A donor in a flat parabolic wire and a perpendicular magnetic field

The confinement has ω_x = 0.5, and B = 1 lies along z. In effective atomic units and without spin, H = ½(p + A)² + 0.125x² − 1/r, with A = (0, x). Enclose E, the lowest level with even parity under (x, y) → (−x, −y), in the 2D continuum.

Bounds, including intermediate ones, are rounded outwards (lower ones down, upper ones up), and each ε up to which W ≥ 0 is proved is rounded down. Gaps and percentages come from the printed numbers.

Expanded, H = H₀ − 1/r with H₀ = ½p² + 0.625x² + x p_y. Its normal modes have Ω⁴ − 1.25Ω² = 0, or Ω = 0 and 1.118. So its spectrum in the sector starts at E₀ ≈ 0.5590.

By the diamagnetic inequality, 0.4975(p + A)² − 1/r ≥ −2/0.995. The rest of H is at least 0.017, so E ≥ −1.994. Giving 0.095p² to the attraction puts its level n = 1/2 at −2/0.19. Then H₀ − 0.095p² has Ω⁴ − 1.0125Ω² = 0, or Ω = 0 and 1.006, so it's at least 0.503. Together, E ≥ −10.024. From above, the trial function e^(−λr) with n, m = 1/2, 0 has ⟨H⟩ = 0.5λ² − 2λ + 0.46875/λ², and λ = 2.1 gives E ≤ −1.888.

To prove E ≥ ε, show that H − ε has no negative eigenvalue. For a share t of the kinetic energy, write H − ε = [t(p² + λ²)/2 − 1/r] + W. The bracket is diagonal in the Sturmians, which are Coulomb functions with the common exponent λ and ⟨1/r⟩ = 1. Its entries are tλn − 1, with n = radial nodes + |m| + ½, so only the first few are negative. If W ≥ 0, then W ≥ WP(PWP)⁻¹PW for any projector P (Aronszajn), and with P on a few Sturmians that leaves a finite matrix. For one function φ, with w = ⟨s, Wφ⟩ on each Sturmian s, the determinant changes sign, so that one negative eigenvalue is lifted, if ⟨φ, Wφ⟩ + Σw²/(tλn − 1) < 0. Sturmians left out of a table have w = 0.

Take t = 0.2, λ = 6 and ε = −3.2. Then H₀ − 0.1p² has Ω⁴ − Ω² = 0, or Ω = 0 and 1, so it's at least 0.50000. That is at least ε + tλ²/2 = 0.4, so W ≥ 0. For the single Sturmian φ with n, m = 1/2, 0,
  Wφ = [2.4/r − 14.8 + 0.625x² + x p_y]φ.
The table has each operator's element between s and φ at λ = 1. By scaling, w is their sum with the weights −14.8/6 ≈ −2.4667, 0.625/6³ ≈ 0.0028935 and 1/6 ≈ 0.16667, plus 2.4 for s = φ.
s (n, m) | overlap | x² | x p_y | w | tλn − 1 | w²/(tλn − 1)
1/2, 0 | 1/2 | 3/8 | 0 | 1.168 | −0.4 | −3.411
3/2, 0 | −1/2 | −9/8 | 0 | 1.230 | 0.8 | 1.891
5/2, 0 | 0 | 9/8 | 0 | 0.003255 | 2 | 5.3e-6
5/2, 2 | 0 | 5√6/16 | √6/8 | 0.05325 | 2 | 0.0014
5/2, −2 | 0 | 5√6/16 | −√6/8 | −0.04882 | 2 | 0.0012
7/2, 0 | 0 | −3/8 | 0 | −0.001085 | 3.2 | 3.7e-7
7/2, 2 | 0 | −√30/16 | 0 | −9.905e-4 | 3.2 | 3.1e-7
7/2, −2 | 0 | −√30/16 | 0 | −9.905e-4 | 3.2 | 3.1e-7
The last column and ⟨φ, Wφ⟩ = 1.168 add up to −0.35 < 0. That lifts the bracket's only negative entry, so E ≥ −3.2.

A mixture φ = Σ c·s does better, at t = 0.19, λ = 5 and ε = −2.01. Then H₀ − 0.095p² has Ω⁴ − 1.0125Ω² = 0, or Ω = 0 and 1.00623, so it's at least 0.50311. That covers ε + tλ²/2 = 0.365. With ⟨X⟩ for ⟨s, Xφ⟩ at λ = 5,
  w = ⟨s, Wφ⟩ = 4.05·n·c − 10.49⟨1⟩ + 0.625⟨x²⟩ + ⟨x p_y⟩.
s (n, m) | c | ⟨1⟩ | ⟨x²⟩ | ⟨x p_y⟩ | w | tλn − 1 | w²/(tλn − 1)
1/2, 0 | 15 | 2.0000 | 0.099000 | 0 | 9.4569 | −0.525 | −170.35
3/2, 0 | −5 | −3.2000 | −0.39300 | 0 | 2.9474 | 0.425 | 20.440
5/2, 0 | 1 | 1.5000 | 0.61500 | 0 | −5.2256 | 1.375 | 19.860
5/2, 2 | 0 | 0 | 0.30619 | 1.5309 | 1.7223 | 1.375 | 2.1573
5/2, −2 | 0 | 0 | 0.30619 | −1.5309 | −1.3395 | 1.375 | 1.3049
7/2, 0 | 0 | −0.30000 | −0.47700 | 0 | 2.8489 | 2.325 | 3.4909
7/2, 2 | 0 | 0 | −0.30125 | −0.95851 | −1.1468 | 2.325 | 0.566
7/2, −2 | 0 | 0 | −0.30125 | 0.95851 | 0.77023 | 2.325 | 0.255
9/2, 0 | 0 | 0 | 0.18600 | 0 | 0.11625 | 3.275 | 0.00413
9/2, 2 | 0 | 0 | 0.12807 | 0.23717 | 0.31721 | 3.275 | 0.0307
9/2, −2 | 0 | 0 | 0.12807 | −0.23717 | −0.15713 | 3.275 | 0.00754
11/2, 0 | 0 | 0 | −0.030000 | 0 | −0.018750 | 4.225 | 8.32e-5
11/2, 2 | 0 | 0 | −0.021737 | 0 | −0.013586 | 4.225 | 4.37e-5
11/2, −2 | 0 | 0 | −0.021737 | 0 | −0.013586 | 4.225 | 4.37e-5
Here Σ cw = 121.9 and the last column sums to −122.2. Their total is negative, so E ≥ −2.01.

Now P takes all Sturmians with n ≤ N. The upper bound is Rayleigh–Ritz's in the same shells, with its own λ, and both are checked in interval arithmetic.
N | functions | λ | t | lower | upper | gap/binding | seconds, given λ
1/2 | 1 | 6 | 0.2 | −3.2 | −1.88 | 0.53 | 0.01
3/2 | 2 | 5 | 0.2 | −2.13 | −1.892 | 0.095 | 0.01
5/2 | 5 | 2.4 | 0.2 | −1.957 | −1.9316 | 0.010 | 0.02
9/2 | 13 | 3 | 0.19 | −1.9356 | −1.93398 | 6.5e-4 | 0.02
13/2 | 25 | 3 | 0.19 | −1.934245 | −1.934151 | 3.8e-5 | 0.02
19/2 | 50 | 5 | 0.1948 | −1.9341689 | −1.93416615 | 1.1e-6 | 0.05
27/2 | 98 | 4 | 0.19 | −1.934166826 | −1.934166795 | 1.2e-8 | 0.03
With E₀ ≈ 0.5590169944, the binding energy obeys 2.493183789 ≤ E₀ − E ≤ 2.493183821, and relative gaps use its lower end. The earlier lower bounds fall short of the best upper one by 2.4% (diamagnetic inequality), 324% (shared kinetic energy), 51% (one-function projection) and 3.0% (mixture).

Perturbation theory from −2 adds 15/128 at first order, and −0.01516 (|m| = 0) and −0.05498 (|m| = 2) at second order. Its total, −1.9530, is below the best lower bound by 0.76% of the binding energy.

Keeping only the lowest angular momenta, at N = 13/2 and the same λ, with t searched afresh:
max abs(m) | its weight in ψ at N = 27/2 (uncertified) | lower | upper
0 | 0.9903 | −2.20 | −1.893
2 | 0.0095 | −1.9406 | −1.9330
4 | 1.9e-4 | −1.93453 | −1.934101

At N = 13/2 and λ = 3, a small t leaves more Sturmians with tλn < 1, and a large t makes W ≥ 0 fail sooner:
t | 1/(tλ) | W ≥ 0 is proved up to ε = | lower
0.02 | 16.7 | 0.463 | none found
0.05 | 6.67 | 0.319 | −1.9368
0.1 | 3.33 | 0.080 | −1.93440
0.19 | 1.75 | −0.352 | −1.934245

The best Ritz function's moments (uncertified), with the first trial's in brackets, are ⟨1/r⟩ ≈ 4.12 (4.20), ⟨x²⟩ ≈ 0.164 (0.170), ⟨y²⟩ ≈ 0.170 (0.170) and ⟨L_z⟩ ≈ 0.00315 (0).

Other levels, bounded the same way:
sector | level | lower | upper | level − E ≥ | ≤
odd m | 1 | −0.0705 | −0.0704 | 1.8636 | 1.8638

The sector's lowest level of H + gx² is concave in g, and its slope is the mean ⟨x²⟩. So the chords between lower bounds at ±g and E ≤ −1.934166795 enclose that mean.
g | lower at g | lower at −g | mean ≥ | ≤
0.04 | −1.927659151 | −1.940770586 | 0.1626 | 0.1651
0.004 | −1.933511851 | −1.934822762 | 0.16373 | 0.16400
0.0004 | −1.934101286 | −1.934232376 | 0.16377 | 0.16396